Ground-state bootstrap of a pair of double wells

On the whole of ℝ², with ħ = 1, H = ½(p_x² + p_y²) + V and
  V = −0.5(x² + y²) + (x⁴ + y⁴) + 0.5(x − y)².
Bound the ground energy E₀ on both sides.

Bounds, including derived ones, are rounded outwards (lower ones down, upper ones up). Widths, growth factors and percentages come from the printed numbers, and keep two significant digits.

Expanded, V = x⁴ + y⁴ − xy. The ground state is invariant under (x, y) → (−x, −y) and (x, y) → (y, x). The partial derivatives of V are
  V_x = 4x³ − y
  V_y = 4y³ − x
Stationarity, ⟨[H, O]⟩ = 0, gives
  O = xp_x: ⟨p_x²⟩ = 4⟨x⁴⟩ − ⟨xy⟩
So E₀ = ⟨ε⟩, with ε = 3x⁴ + 3y⁴ − 2xy.

Every state has ⟨O†O⟩ ≥ 0, and the ground state also has ⟨O†[H, O]⟩ ≥ 0, as O cannot lower its energy. For O = ∂_x + W, with a polynomial W, these are ⟨P⟩ ≥ 0 and ⟨N⟩ ≥ 0, where
  P = xV_x + W² − W_x, N = ½V_xx − 2WV_x + 0.5|∇W|², and likewise in the other variables.

From below:
  O = ∂_x + 1.3x − 0.4y: P₁ = 4x⁴ + 1.69x² − 2.04xy + 0.16y² − 1.3
  O = ∂_y − 0.4x + 1.3y: P₂ = 4y⁴ + 0.16x² − 2.04xy + 1.69y² − 1.3
  ε − 0.5P₁ − 0.5P₂ = x⁴ + y⁴ − 0.925x² + 0.04xy − 0.925y² + 1.3
This equals 0.83 + Σ vᵀGv, where the positive pivots of G's Gaussian elimination show that it is a sum of squares:
  v = (y², x², 1), G = [1, 0, −0.4745; 0, 1, −0.4745; −0.4745, −0.4745, 0.47], pivots ≈ 1.0, 1.0, 0.020
  v = (y, x), G = [0.024, 0.02; 0.02, 0.024], pivots ≈ 0.024, 0.0073
Hence E₀ ≥ 0.83.

From above:
  O = ∂_x + 2.7x: N₃ = −21.6x⁴ + 6x² + 5.4xy + 3.645
  O = ∂_y + 2.7y: N₄ = −21.6y⁴ + 5.4xy + 6y² + 3.645
  −ε − 0.2N₃ − 0.2N₄ = 1.32x⁴ + 1.32y⁴ − 1.2x² − 0.16xy − 1.2y² − 1.458
This equals −2.1 + Σ vᵀGv:
  v = (y², x², 1), G = [1.32, 0, −0.645; 0, 1.32, −0.645; −0.645, −0.645, 0.642], pivots ≈ 1.3, 1.3, 0.012
  v = (y, x), G = [0.09, −0.08; −0.08, 0.09], pivots ≈ 0.090, 0.019
Hence E₀ ≤ 2.1.

Give weight 1 to x and y and weight 2 to each momentum. Both conditions, for all O up to a total weight, and stationarity, for products of two such O, form a semidefinite program in the moments. Its least and greatest ⟨H⟩ bound E₀, and its duals are checked exactly. The width between the bounds is relative to the zero-point energy, E₀ − min V ≈ 1.44.

constraints | free moments | lower | upper | width | seconds
⟨V⟩ with position moments only | 5 | −0.1251 | none | — | 0.02
weight 2, without ⟨O†[H, O]⟩ ≥ 0 | 5 | 0.87 | none | — | 0.02
weight 2 (8 operators) | 5 | 0.87 | 1.96 | 0.76 | 0.03
weight 3 (16 operators) | 10 | 1.3069 | 1.366 | 0.041 | 0.05
weight 4 (30 operators) | 16 | 1.311644 | 1.31265 | 7.0×10⁻⁴ | 0.08
weight 5 (50 operators) | 25 | 1.31166912 | 1.3116710 | 1.3×10⁻⁶ | 0.2
weight 6 (80 operators) | 35 | 1.31166918 | 1.31166920 | 1.4×10⁻⁸ | 0.7

Trial states give E₀ ≤ 1.336 (Hartree product) and E₀ ≤ 1.31166919 (44 oscillator states a variable). The bootstrap's upper bound passes the first at weight 4.

With constraints left out at weight 4, each bound's distance from the opposite end of the best interval, [1.31166918, 1.31166919], grows by the factor in brackets:

restriction | lower | upper
no product of two momenta | 1.31145 (×8.7) | 1.3128 (×1.2)
no O above weight 2 mixes variables | 1.31147 (×7.9) | 1.3139 (×2.3)
⟨O†O⟩ only without momenta | 1.01 (×12000) | 1.45 (×140)
⟨O†[H, O]⟩ ≥ 0 only to weight 3, stationarity kept | 1.3069 (×190) | 1.366 (×55)
⟨O†O⟩ only to weight 3 | 1.3075 (×170) | 1.332 (×21)

The same constraints bound other means. The further columns are uncertified.

mean of | certified at weight 4 | a loose optimum at weight 2, without ⟨O†[H, O]⟩ ≥ 0 | Hartree product state
x² | [0.29543, 0.29641] | 0.44 | 0.29
xy | [0.04893, 0.04969] | 0.14 | 0 within 10⁻⁴
x⁴ | [0.23500, 0.23528] | 0.19 | 0.22
p_x² | [0.89093, 0.89157] | 0.63 | 0.89

The covariance of x and y is in [0.04893, 0.04969], so they are correlated. A Gaussian with variances 0.28 and 0.28 gives E₀ ≤ 1.3633, above the best upper bound by 3.6% of the zero-point energy. The harmonic approximation min V + ½Σω, with min V ≈ −0.125 and ω ≈ 1.41, 2, gives 1.58, which is provably too high.